Is there a gap in a qutrit chain with the moves 02 ↔ 21, 10 ↔ 12 and 20 ↔ 22?

Each site of an infinite chain has the states |0⟩, |1⟩, |2⟩, and H = Σhᵢ, where hᵢ acts on 2 consecutive sites as P₁ + P₂ + P₃ + P₄, with orthogonal projectors on
P₁: 3|02⟩ − |21⟩
P₂: |10⟩ − 2|12⟩
P₃: 3|20⟩ + |22⟩
P₄: the span of |01⟩, |11⟩
Bound Δ, the infimum of the positive spectrum over all finite defects and domain walls between zero-energy states.

All bounds are rounded outwards (lower ones down, upper ones up). The percentage width comes from the printed bounds, as does the percentage after “at least”, which is rounded down.

Up to period 3, the repeating pattern on which no term acts is 0.

Upper bounds. H maps a finite defect in such patterns only to other shapes and positions of it, and any positive level among these is at least Δ. A search of hundreds of defects for low levels gave this example:
- …000 2 000… reaches more than 1000 shapes. Keeping 3, 10, 40, 200, 1000 of them, always adding the narrowest neighbour (widths up to 2, 4, 5, 6, 8), and minimizing ⟨H²⟩/⟨H⟩, which ignores zero modes, gives Δ ≤ 1.21, 0.956, 0.921, 0.921, 0.921.

On 3 sites, h₁+h₂ splits the strings on which it acts into connected classes:
001: 1
002 021 211: [[9,−3,0], [−3,10,−3], [0,−3,11]]/10, characteristic polynomial (x − 1)(100x² − 200x + 81), eigenvalues (10 − √19)/10, 1, (10 + √19)/10
010 012 (and 1 more with this spectrum): [[6,−2], [−2,9]]/5, eigenvalues 1, 2
011 (and 1 more with this spectrum): 2
020 022 210 212: [[18,3,−3,0], [3,10,0,−3], [−3,0,3,−4], [0,−3,−4,9]]/10, characteristic polynomial 5000x⁴ − 20000x³ + 25000x² − 10000x + 441, eigenvalues 0.0501, 0.687, 1.31, 1.95
100 101 102 120 121 122: [[2,0,0,−4,0,0], [0,12,0,0,−4,0], [0,0,11,0,−3,−4], [−4,0,0,17,0,3], [0,−4,−3,0,9,0], [0,0,−4,3,0,9]]/10, characteristic polynomial 6250x⁶ − 37500x⁵ + 85875x⁴ − 93500x³ + 48935x² − 10870x + 648, eigenvalues 0.0908, 0.416, 0.697, 1.30, …
200 201 202 220 221 222: [[9,0,0,3,0,0], [0,19,0,0,3,0], [0,0,18,0,−3,3], [3,0,0,10,0,3], [0,3,−3,0,2,0], [0,0,3,3,0,2]]/10, eigenvalues 0.0172, 0.125, 0.702, 1.30, …

A short certificate, checked exactly, is M = 0.28{h₁,h₂} + 0.34{h₂,h₃} + 0.38{h₃,h₄} + 0.55{h₁,h₃} + 0.45{h₂,h₄} + {h₁,h₄} + ΣᵢΣ_P aᵢ(P) Pᵢ ≥ 0, where h = ΣP:
projector | a₁, a₂, a₃, a₄ | 1 − Σa
P₁ | −0.04, 0.4, 0.4, 0.14 | 0.1
P₂ | 0.2, 0.4, 0.2, 0.1 | 0.1
P₃ | 0.2, 0.31, 0.37, 0.02 | 0.1
P₄ | −0.08, 0.4, 0.4, 0.18 | 0.1
The anticommutators have total weight 1 at each distance up to 3, as in H², and farther terms commute and have products ≥ 0. So the translates of M add up to at most H² − 0.1H, and Δ ≥ 0.1.

Lower bounds. Let εₘ be the least nonzero level of m consecutive terms with open ends. Terms more than 1 apart commute, so their products are ≥ 0, and ‖h‖ ≤ 1. Squaring the block and adding its translates, as Knabe did, then gives Δ ≥ (mεₘ − 1)/(m − 1), which no length below makes positive. More flexibly, a semidefinite program makes Σᵢⱼhᵢhⱼ/(m − |i − j|) − γΣhᵢ/m + Y⊗1 − 1⊗Y ≥ 0 on the block, where Y acts on the excited states of m − 1 terms, within each class of strings that they connect. Over all translates Y cancels and only distant products are missing, so H² ≥ γH and Δ ≥ γ.
m | largest matrix | εₘ ≥ | in the class of | unknowns in Y | γ | seconds
2 | 6 | 0.0171 | 200 | 5 | fails (≈ −0.87) | 0.02
3 | 18 | 0.0603 | 2000 | 67 | 0.178 | 0.08
4 | 54 | 0.0964 | 10000 | 506 | 0.280 | 0.4
5 | 162 | 0.0964 | 100000 | 4280 | 0.369 | 21

What mattered at m = 4. Each version of that inequality is limited by a worst block state (uncertified), whose products at distance 0, 1, … add up to about the best γ, in units of its energy. With Y = 0 it has 47, 51, 2, ≈0% of its energy on successive terms, whereas Y forces equal shares.
version | % of its energy in the leading parts of h | products by distance | γ
Y = 0 | P₃: 53, P₂: 47, the rest: <1 | 1.000, −1.223, 0.032, 0.001 | none
no products beyond distance 1 | P₁: 50, P₃: 38, P₂: 11, P₄: 1 | 1.0000, −0.9204 | 0.0796
full | P₁: 51, P₃: 41, P₂: 8, the rest: <1 | 1.000, −0.888, 0.112, 0.056 | 0.280

So 0.369 ≤ Δ ≤ 0.921, a width of 60% of the upper bound. The level ε₅ ≤ 0.0965, with 47, 51, 2, <1, ≈0% of its energy on successive terms, lies at least 73% below Δ: the ends put it inside the bulk gap.